Handy–Bessis bounds for the potential 1/r + r (four dimensions, ℓ = 3)

A particle in four dimensions has H = p² + V(r), with V = 1/r + r and ħ = 2m = 1. Its angular momentum is ℓ = 3. Bound the lowest level of this sector, E₀.

Bounds, including derived ones, are rounded outwards (lower ones down, upper ones up). Widths and widening factors come from the printed numbers.

The reduced radial function u obeys −u″ + Uu = Eu, with U = 15.75r⁻² + r⁻¹ + r, and vanishes at the origin like r^(9/2). The lowest state has no node, so μₜ = ∫rᵗ Gu dr, with G = r^(9/2), are the moments of a positive measure. For a test function Gh, (H − E)Gh = GR with
  R = −h″ − 9r⁻¹h′ + (r + r⁻¹ − E)h.
At E = E₀, ∫GRu dr = 0. Taking h = rᵗ gives
  μₜ₊₁ − Eμₜ + μₜ₋₁ − t(t + 8)μₜ₋₂ = 0
With μ₀ = 1, in terms of E and μ₁,
  μ₋₁ = E − μ₁
  μ₂ = −1 + 9E − 9μ₁ + Eμ₁
  μ₃ = 20 − E + 9E² − μ₁ − 9Eμ₁ + E²μ₁
  μ₄ = 1 + 11E − E² + 9E³ + 42μ₁ − 2Eμ₁ − 9E²μ₁ + E³μ₁
  μ₅ = −68 + 434E + 2E² − E³ + 9E⁴ − 431μ₁ + 99Eμ₁ − 3E²μ₁ − 9E³μ₁ + E⁴μ₁

Their Hankel matrix must be positive, also when weighted by r⁻¹. For instance,
  μ₂ − μ₁² = −1 + 9E − 9μ₁ + Eμ₁ − μ₁² ≥ 0
  μ₁μ₃ − μ₂² = −1 + 18E − 81E² + 2μ₁ + 163Eμ₁ − 9E²μ₁ − 82μ₁² + 9Eμ₁² ≥ 0
Where that fails, some h has R > 0, which the integral above forbids at E₀. At E = 5.4,
  h = r⁵ + 1000r⁴ − 26000r³ + 255000r² − 1125000r + 1896000
  h′ = 5r⁴ + 4000r³ − 78000r² + 510000r − 1125000
  h″ = 20r³ + 12000r² − 156000r + 510000
  R = r⁶ + 994.6r⁵ − 31399r⁴ + 396335r³ − 2576000r² + 9084000r − 16463400 + 12021000r⁻¹
R is positive for r > 0, with minimum 1500 at r ≈ 5.28. As h > 0 too, the local energy E + R/h exceeds E, and E₀ > 5.4 (Barta).
At E = 6.3,
  h = r⁷ + 1000r⁶ − 38000r⁵ + 560000r⁴ − 3960000r³ + 12500000r² − 6600000r − 32200000
  h′ = 7r⁶ + 6000r⁵ − 190000r⁴ + 2240000r³ − 11880000r² + 25000000r − 6600000
  h″ = 42r⁵ + 30000r⁴ − 760000r³ + 6720000r² − 23760000r + 25000000
  R = r⁸ + 993.7r⁷ − 44299r⁶ + 800295r⁵ − 7610000r⁴ + 40478000r³ − 116190000r² + 152560000r − 53740000 + 27200000r⁻¹
R is positive for r > 0, with minimum 22000 at r ≈ 4.95. Here h changes sign at r ≈ 5.86. Kept only where h < 0, so that hR < 0, the test function is a trial state of energy below E, so E₀ < 6.3.
The table has the best bounds found as more moments are used, each with an exactly checked h. Diagonalization guides the search for E. The interval's width is relative to the first excitation energy in this sector, E₁ − E₀ ≈ 1.21.

moments up to | matrix size | E₀ | width | seconds
r² | 2 | ≥ 1.99 | — | 0.02
r⁴ | 3 | ≥ 4.58 | — | 0.03
r⁶ | 4 | [5.48, 8.77] | 2.7 | 0.06
r⁸ | 5 | [5.66, 6.16] | 0.41 | 0.05
r¹⁰ | 6 | [5.697, 5.750] | 0.044 | 0.05
r¹² | 7 | [5.703, 5.7229] | 0.016 | 0.06
r¹⁴ | 8 | [5.7177, 5.7201] | 0.0020 | 0.07
r¹⁶ | 9 | [5.71890, 5.7199] | 8.3×10⁻⁴ | 0.09
r²⁰ | 11 | [5.719050, 5.719085] | 2.9×10⁻⁵ | 0.1
r²⁴ | 13 | [5.71907801, 5.7190792] | 9.8×10⁻⁷ | 0.2
r²⁸ | 15 | [5.71907821, 5.71907826] | 4.1×10⁻⁸ | 0.3

With moments up to r¹⁰: leaving out the matrix weighted by r⁻¹ widens the interval to [5.697, 5.84], by a factor of 2.7. Any positive factor may multiply both the measure and the test function, which changes the recursion. With moments up to r¹⁰, and factors scaled to the diagonalized state's size:

factor | E₀ | width
exp(−0.6r) | [5.7171, 5.725] | 0.0065
exp(−1.4r) | [5.7184, 5.71945] | 8.7×10⁻⁴
exp(−3r) | [5.7167, 5.71934] | 0.0022

With the factor exp(−1.4r),
  R = −h″ + (2.8 − 9r⁻¹)h′ + (r − 1.96 + 13.6r⁻¹ − E)h
  μₜ₊₁ − [1.96 + E]μₜ + 0.4(7t + 34)μₜ₋₁ − t(t + 8)μₜ₋₂ = 0
At E = 5.7,
  h = r⁵ + 40r⁴ − 800r³ + 4000r² − 4800r + 4200
  h′ = 5r⁴ + 160r³ − 2400r² + 8000r − 4800
  h″ = 20r³ + 480r² − 4800r + 8000
  R = r⁶ + 32.34r⁵ − 1078.8r⁴ + 11055r³ − 54960r² + 144168r − 190892 + 100320r⁻¹
R is positive for r > 0, with minimum 14 at r ≈ 3.61. Also h > 0, so E₀ > 5.7.
At E = 5.722,
  h = r⁷ + 1000r⁶ − 23300r⁵ + 195000r⁴ − 684500r³ + 1010000r² − 1568000r + 290000
  h′ = 7r⁶ + 6000r⁵ − 116500r⁴ + 780000r³ − 2053500r² + 2020000r − 1568000
  h″ = 42r⁵ + 30000r⁴ − 466000r³ + 2340000r² − 4107000r + 2020000
  R = r⁸ + 992.318r⁷ − 30948.8r⁶ + 404285.6r⁵ − 2909570r⁴ + 12618829r³ − 33745820r² + 54315876r − 48142980 + 18056000r⁻¹
R is positive for r > 0, with minimum 310 at r ≈ 4.43. Here h changes sign at r ≈ 0.209 and 7.52, so E₀ < 5.722.

moments up to | E₀ with this factor | width | seconds
r² | ≥ 5.47 | — | 0.02
r⁴ | [5.50, 5.82] | 0.26 | 0.04
r⁶ | [5.705, 5.78] | 0.062 | 0.05
r⁸ | [5.714, 5.7215] | 0.0062 | 0.05
r¹⁰ | [5.7184, 5.71945] | 8.7×10⁻⁴ | 0.06
r¹² | [5.719057, 5.71922] | 1.3×10⁻⁴ | 0.07
r¹⁴ | [5.719058, 5.7190816] | 2.0×10⁻⁵ | 0.08
r¹⁶ | [5.7190777, 5.7190801] | 2.0×10⁻⁶ | 0.1
r²⁰ | [5.71907822, 5.71907826] | 3.3×10⁻⁸ | 0.1

E₀ is concave in the coefficient of r in V, with slope ⟨r⟩. The same method gives E₀ ≥ 5.5693462 at 0.96 and E₀ ≥ 5.8667744 at 1.04. The chords to E₀ ≤ 5.71907826 at 1 put ⟨r⟩ in [3.692, 3.744], and diagonalization gives 3.717.

Perturbation theory about the Coulomb potential −12.6/r, whose lowest state is r^(9/2) exp(−1.4r), multiplies that state by 1 + h₁ + h₂ + …, with
  h₁ = (1904r − 225r²)/1260
  h₂ = (161569459r² − 39620700r³ + 2480625r⁴)/155584800
Its partial sums, of the terms as rounded, compare with the best bounds on E₀ as follows.

order | energy term | sum | (sum − nearer bound)/(E₁ − E₀)
0 and 1 | 9202/1575 ≈ 5.8425 | 5.8425 | 0.10
2 | ≈ −0.2182 | 5.6243 | −0.078
3 | ≈ 0.1843 | 5.8086 | 0.074
4 | ≈ −0.2092 | 5.5994 | −0.099
5 | ≈ 0.3874 | 5.9868 | 0.22
6 | ≈ −1.1356 | 4.8512 | −0.72

Let E* be the lowest level for ℓ = 4. With test functions r^(11/2) exp(−1.4r) h,
  R = −h″ + (2.8 − 11r⁻¹)h′ + (r − 1.96 + 16.4r⁻¹ − E)h
  μₜ₊₁ − [1.96 + E]μₜ + 0.4(7t + 41)μₜ₋₁ − t(t + 10)μₜ₋₂ = 0
  μ₋₁ = (49 + 25E − 25μ₁)/410
  μ₂ = (−36665 + 1375E + 2643μ₁ + 2050Eμ₁)/2050
  μ₃ = (−566585 − 849250E + 34375E² − 997993μ₁ + 166525Eμ₁ + 51250E²μ₁)/51250
At E = 6.38,
  h = r⁵ + 300r⁴ − 5000r³ + 25000r² − 35300r + 30000
  h′ = 5r⁴ + 1200r³ − 15000r² + 50000r − 35300
  h″ = 20r³ + 3600r² − 30000r + 50000
  R = r⁶ + 291.66r⁵ − 7471.6r⁴ + 74905r³ − 384600r² + 1069402r − 1527960 + 880300r⁻¹
R is positive for r > 0, with minimum 58 at r ≈ 4.10. Also h > 0, so E* > 6.38.
At E = 6.47,
  h = r⁵ − 30r⁴ + 320r³ − 1100r² − 350r + 1600
  h′ = 5r⁴ − 120r³ + 960r² − 2200r − 350
  h″ = 20r³ − 360r² + 1920r − 2200
  R = r⁶ − 38.43r⁵ + 603.3r⁴ − 4700.6r³ + 18539r² − 32129.5r + 6192 + 30090r⁻¹
R is positive for r > 0, with minimum 14 at r ≈ 5.39. Here h changes sign at r ≈ 1.25 and 7.10, so E* < 6.47.
Moments up to r²⁰ put E* in [6.40276762, 6.40276768], and E* − E₀ in [0.68368936, 0.68368946].